The 6gγ level of PH¹⁵⁺ at R = 4 bohr

An electron in ℝ³ has H = −½Δ − 15/r_A − 1/r_B in atomic units, with A and B fixed 4 apart. In ξ = (r_A+r_B)/4 and η = (r_B−r_A)/4, 6gγ has axial angular momentum m = 4, one node in ξ and no node in η. We enclose the 6gγ eigenvalue E.

Bounds are rounded outwards (lower ones down, upper ones up). Gaps and percentages come from the printed numbers, unless stated otherwise.

At R = 0 the level is the 6g state of charge 16, at −32/9. At large R, 6gγ becomes A's n = 6 parabolic state with n₁ = 1, n₂ = 0, at −25/8. The multipole series −25/8 − 1/R + 3/(5R²) + 58/(25R³) estimates −3.301, without proof.

With E = −(1/8)p², 2r_Ar_B(H−E) splits into
X = −∂(ξ²−1)∂ + 16/(ξ²−1) + p²(ξ²−1) − 64ξ on ξ > 1 and Y = −∂(1−η²)∂ + 16/(1−η²) + p²(1−η²) − 56η on |η| < 1.
Let α be X's second eigenvalue, and β Y's lowest. Both grow with p, and they cancel at the p of 6gγ. So any p and λ with α ≥ λ ≥ −β prove E ≥ −(1/8)p², and the reverse inequalities prove the reverse.

For a lower bound take p = 5.17 and λ = −17.1, and put ν = 64/2p = 3200/517 and x = 10.34(ξ−1). Expand in Laguerre functions, f = x² e^(−x/2) Σ cₖLₖ⁽⁴⁾(x), whose squared norms go as the binomials C(k+4,4). X is the diagonal 20.68(k+5/2) − ν(ν−1) − 64, plus D†D with D = x d/dx + x/2 − 2683/517, minus 82.72/(x+20.68). D†D is a sum of squares that link neighbouring k. The last term is −4 plus more squares, since f²x/(x+20.68) is the minimum of (f−d)² + xd²/20.68 over a second series d with coefficients dₖ. Dropping the squares that reach k ≥ 3 can only lower X + 17.1. It leaves a diagonal tail ≥ 30.7 and this form, exact in the proof and rounded here:
−31.32c₀² − 53.21c₁² + 150.6c₂² + (3.190c₀ + 5c₁)² + 5(2.190c₁ + 6c₂)² + 4(c₀ − d₀)² + 20(c₁ − d₁)² + 60(c₂ − d₂)² + 0.9671(d₀ − d₁)² + 5.803(d₁ − d₂)².
Gaussian elimination, here and below on the exact form, gives the pivots 4.97 (d₀), −20.4 (c₀), 26.6 (d₁), 12.3 (c₁), 62.9 (d₂), 18.9 (c₂). Each negative one counts an eigenvalue under λ, and with one negative pivot, α ≥ −17.1.

On series Σ (2l+1)uₗPₗ⁽⁴⁾(η) of associated Legendre functions, Y − 17.1 has the form Σ C(l+4,8)[(2l+1)(l²+l−73.1)uₗ² + 56(l+5)(uₗ−uₗ₊₁)² + 26.7289(l+5)(l+6)(uₗ−uₗ₊₂)²/(2l+3)]. Dropping the squares that reach l ≥ 12 leaves a tail ≥ 82.9 and this symmetric 8×8 band matrix:
l | diagonal | to l+1 | to l+2 | pivot
4 | 244.8 | −504 | −218.7 | 245
5 | 3313 | −5040 | −2036 | 2275
6 | 25370 | −27720 | −10585 | 11924
7 | 138784 | −110880 | −40471 | 47660
8 | 599305 | −360360 | −126737 | 179564
9 | 2.167×10⁶ | −1009008 | −344001 | 854362
10 | 5.985×10⁶ | −2522520 | – | 3.77×10⁶
11 | 1.158×10⁷ | – | – | 8.95×10⁶
With no negative pivot, β ≥ 17.1 and E ≥ −(1/8)(5.17)² ≥ −3.342.

For an upper bound keep every square, but set the coefficients with k ≥ 3 or l ≥ 12 to zero, which can only raise α and β. At p = 5.15, λ = −17.25 and ν = 640/103, X + 17.25 gives
−31.65c₀² − 55.23c₁² + 143.3c₂² + (3.214c₀ + 5c₁)² + 5(2.214c₁ + 6c₂)² + 15(1.214c₂)² + 4(c₀ − d₀)² + 20(c₁ − d₁)² + 60(c₂ − d₂)² + 0.9709(d₀ − d₁)² + 5.825(d₁ − d₂)² + 20.39d₂²,
with pivots 4.97 (d₀), −20.5 (c₀), 26.6 (d₁), 10.9 (c₁), 83.1 (d₂), −12.0 (c₂), so α < −17.25. Y − 17.25 gives Σ C(l+4,8)[(2l+1)(l²+l−73.25)uₗ² + 56(l+5)(uₗ−uₗ₊₁)² + 26.5225(l+5)(l+6)(uₗ−uₗ₊₂)²/(2l+3)], which is about −621654 at (u₄, u₅, u₆, u₇, u₈, u₉, u₁₀, u₁₁) = (1000, 417, 152, 49, 14, 4, 1, 0). So β < 17.25 and E < −3.315.

Keeping N Laguerre and L Legendre terms, and tuning p, gives these bounds on E. The spreads are the distances between the two bounds on α, and on β, at the true p.
N | L | α spread | β spread | lower | upper | gap/(−E) | time
0 | 0 | – | – | −8.47 | none | – | 5 ms
3 | 2 | 0.1 | 57 | −6.82 | −2.82 | 120% | 8 ms
3 | 4 | 0.1 | 24 | −4.80 | −3.23 | 47% | 9 ms
3 | 6 | 0.1 | 2 | −3.43 | −3.31 | 3.6% | 7 ms
3 | 8 | 0.1 | 0.03 | −3.3270 | −3.3195 | 0.23% | 9 ms
4 | 10 | 4×10⁻⁵ | 0.0002 | −3.321479 | −3.321468 | 0.00033% | 9 ms
5 | 12 | 1×10⁻⁷ | 7×10⁻⁷ | −3.321469112 | −3.321469075 | 1.1×10⁻⁶% | 9 ms
The first row, with no squares, solves 14p + 32/p − 1024/p² = 104. With long cuts but one whole group of squares omitted, the bound is −4.69 without 56(1−η) (41% too low), −4.40 without p²(1−η²) (32% too low), −3.73 without D†D (12% too low) and −3.366 without the differences of the dₖ (1.3% too low). The estimate −3.301 was 0.62% too high.

Uncertified, the eigenfunctions of X and Y for 6gγ have ⟨ξ⟩ = 1.732, ⟨ξ²⟩ = 3.221, ⟨η⟩ = 0.625 and ⟨η²⟩ = 0.417. So ⟨1/r_A⟩ = (1/2)(1.732 + 0.625)/(3.221 − 0.417) = 0.420, ⟨1/r_B⟩ = (1/2)(1.732 − 0.625)/(3.221 − 0.417) = 0.197. Their unrounded values give ⟨−½Δ⟩ = 3.18 and, by the virial theorem, dE/dR = 0.035.

Going through the components of 6g, cuts that reach a gap of 0.01% before rounding give:
level | ξ, η nodes | p | N | L | E
6gσ | 1, 4 | 5.3 | 5 | 15 | [−3.4850, −3.4848]
6gπ | 1, 3 | 5.2 | 5 | 14 | [−3.4139, −3.4137]
6gδ | 1, 2 | 5.2 | 5 | 12 | [−3.3714, −3.3711]
6gφ | 1, 1 | 5.2 | 4 | 11 | [−3.3426, −3.3423]
6gγ | 1, 0 | 5.2 | 4 | 9 | [−3.3216, −3.3214]
This proves 6gσ < 6gπ < 6gδ < 6gφ < 6gγ.